Blume–Capel model on the square lattice of alternating rows, with J₁, J₁′, J₁″, J₂ and D

The infinite square lattice of alternating rows consists of the integer points (x, y), of type A for even y and B for odd y, with metric R² = x² + y². Each site has a spin S = 0 or ±1, and H = Σ J SᵢSⱼ + Σ D Sᵢ², counting each pair once, with couplings labelled by symmetry class.

class | R² | example | pairs per site
1 | 1 | (0,0) to (0,1), A–B | 1
1′ | 1 | (0,0) to (1,0), A–A | 1/2
1″ | 1 | (0,1) to (1,1), B–B | 1/2
2 | 2 | (0,0) to (1,1), A–B | 2

Bound the ground-state energy per site, E₀, for (J₁, J₁′, J₁″, J₂, D) = (8, −5, 9, 1, 1), (3, −1, −2, −1, 3) and (−3, −1, 2, 1, 1).

With spatial averages Q = ⟨S²⟩ and C = ⟨SᵢSⱼ⟩, the energy per site is E = J₁C₁ + (1/2)J₁′C₁′ + (1/2)J₁″C₁″ + 2J₂C₂ + (1/2)DQ_A + (1/2)DQ_B. An inequality that holds in every state of a small cluster can be averaged over all the cluster's symmetry images. That makes it a linear constraint on these moments in any configuration, periodic or not. Below, a, b, c, … are the values on a cluster's sites, in order, and brackets give the classes of their pairs. Each step adds a constraint that the last optimum violates, and minimizes E again. The steps were picked from a wider search, with the final certificate known.

For (8, −5, 9, 1, 1), E = (1/2)Q_A + (1/2)Q_B + 8C₁ − (5/2)C₁′ + (9/2)C₁″ + 2C₂. Term by term, E ≥ −17 at the moments (Q_A, Q_B, C₁, C₁′, C₁″, C₂) = (0, 0, −1, 1, −1, −1).
On the pair a (0,0), b (1,0) [types AA; in class 1′], the integer N = a−b has ⟨N⟩ = 0 and ⟨N²⟩ = 2Q_A − 2C₁′, so N(N−1) ≥ 0 gives L₁ = Q_A − C₁′ ≥ 0. It was −1 at the last optimum; now linear programming gives E ≥ −33/2 at (1, 0, −1, 1, −1, −1).
On (0,0), (0,1) [types AB; in class 1], b² + ab ≥ 0 in all 3² states, so L₂ = Q_B + C₁ ≥ 0. It was −1; now E ≥ −16 at (1, 1, −1, 1, −1, −1).
On the right triangle a (0,0), b (0,1), c (1,1) [types ABB; ab in class 1; bc in 1″; ac in 2], ab + ac + bc ≥ −1 in all 3³ states, so L₃ = 1 + C₁ + C₁″ + C₂ ≥ 0. It was −2; now E ≥ −12 at (1, 1, −1, 1, −1, 1).
On (0,0), (1,0), (0,1) [types AAB; ac in 1; ab in 1′; bc in 2], −ab + ac − bc ≥ −1 in all 3³ states, so L₄ = 1 + C₁ − C₁′ − C₂ ≥ 0. It was −2; now E ≥ −15/2 at (0, 1, −1, 0, 0, 0).
On the sites of L₂, a² + ab ≥ 0 in all 3² states, so L₅ = Q_A + C₁ ≥ 0. It was −1; now E ≥ −7 at (1/3, 1/3, −1/3, 1/3, −1, 1/3).
The certificate is E + 7 = (1/2)L₂ + (9/2)L₃ + (5/2)L₄ + (1/2)L₅, in which no term is negative. From above, a search of periodic cells suggests S = −1 on type A and S = +1 on type B. Per cell SᵢSⱼ sums to −2 over 2, 1 over 1, 1 over 1 and −4 over 4 pairs, and the moments are (1, 1, −1, 1, 1, −1), so E₀ = −7.
Relative to the ordering energy (a uniformly random configuration’s energy minus this one’s), 2/3 + 7 = 23/3, the gap went 130%, 124%, 117%, 65%, 6.5%, 0, and dropping one constraint reopens it to 6.5% (L₂), 117% (L₃), 65% (L₄) or 6.5% (L₅).

For (3, −1, −2, −1, 3), E = (3/2)Q_A + (3/2)Q_B + 3C₁ − (1/2)C₁′ − C₁″ − 2C₂. With L₁ to L₅, E ≥ −3 at (0, 0, 0, 0, 1, 1).
On (0,1), (1,1) [types BB; in class 1″], (b−a)(b−a−1) ≥ 0 gives L₆ = Q_B − C₁″ ≥ 0. It was −1; now E ≥ −5/2 at (1, 1, −1, −1, 1, 1).
On the sites of L₃, a² + b² + 2ab − ac − bc ≥ 0 in all 3³ states, so L₇ = Q_A + Q_B + 2C₁ − C₁″ − C₂ ≥ 0. It was −2; now E ≥ −1 at (0, 0, 0, 0, −1, 1).
On (0,0), (1,1) [types AB; in class 2], b² − ab ≥ 0 in all 3² states, so L₈ = Q_B − C₂ ≥ 0. It was −1; now E ≥ −1/2 at (0, 1, 0, 0, 0, 1).
The certificate is E + 1/2 = (1/2)L₄ + (1/2)L₅ + L₇ + (1/2)L₈. Take S = −1 where x + y ≡ 0 mod 2; otherwise S = +1 (4-site cell). Per cell SᵢSⱼ sums to −4 over 4, −2 over 2, −2 over 2 and 8 over 8 pairs, and the moments are (1, 1, −1, −1, −1, 1), so E₀ = −1/2.
Relative to the ordering energy, 2 + 1/2 = 5/2, the gap went 100%, 80%, 20%, 0, and dropping one constraint reopens it to 40% (L₄), 10% (L₅), 80% (L₇) or 20% (L₈). The simpler choice of S = −1 on type A and S = +1 on type B has moments (1, 1, −1, 1, 1, −1), so the certificate's nonzero term is L₈ = 2, and it lies (1/2)·2 = 1 above the lower bound.

For (−3, −1, 2, 1, 1), E = (1/2)Q_A + (1/2)Q_B − 3C₁ − (1/2)C₁′ + C₁″ + 2C₂. With L₁ to L₈, E ≥ −6 at (0, 0, 1, 0, −1, −1).
On the sites of L₂, b² − ab ≥ 0 in all 3² states, so L₉ = Q_B − C₁ ≥ 0. It was −1; now E ≥ −11/2 at (0, 1, 1, 0, −1, −1).
On the sites of L₂, a² − ab ≥ 0 in all 3² states, so L₁₀ = Q_A − C₁ ≥ 0. It was −1, but (1, 1, 1, 1, −1, −1) still reaches −11/2.
On the sites of L₄, −ab − ac + bc ≥ −1 in all 3³ states, so L₁₁ = 1 − C₁ − C₁′ + C₂ ≥ 0. It was −2; now E ≥ −9/2 at (1, 1, 1, −1, −1, −1).
The certificate is E + 9/2 = (1/2)L₉ + (1/2)L₁₀ + (1/2)L₁₁ + (3/2)(1 − C₁) + (1 + C₁″) + (3/2)(1 + C₂). Take S = −1 where x ≡ 0 mod 2; otherwise S = +1 (4-site cell). Per cell SᵢSⱼ sums to 4 over 4, −2 over 2, −2 over 2 and −8 over 8 pairs, which matches the optimum, so E₀ = −9/2.
Relative to the ordering energy, 2/3 + 9/2 = 31/6, the gap went 29%, 19%, 19%, 0, and dropping one constraint reopens it to 9.7% (L₉), 9.7% (L₁₀) or 19% (L₁₁). For general couplings the multipliers are D/2 on L₉, D/2 on L₁₀, −J₁′/2 on L₁₁, (J₁′ − 2J₁ − 2D)/2 on (1 − C₁), J₁″/2 on (1 + C₁″) and (J₁′ + 4J₂)/2 on (1 + C₂). Varying J₁′ alone, the proof holds for −4 ≤ J₁′ ≤ 0.

The searches whose results were kept took 0.07 s, with candidate clusters and inequalities already listed.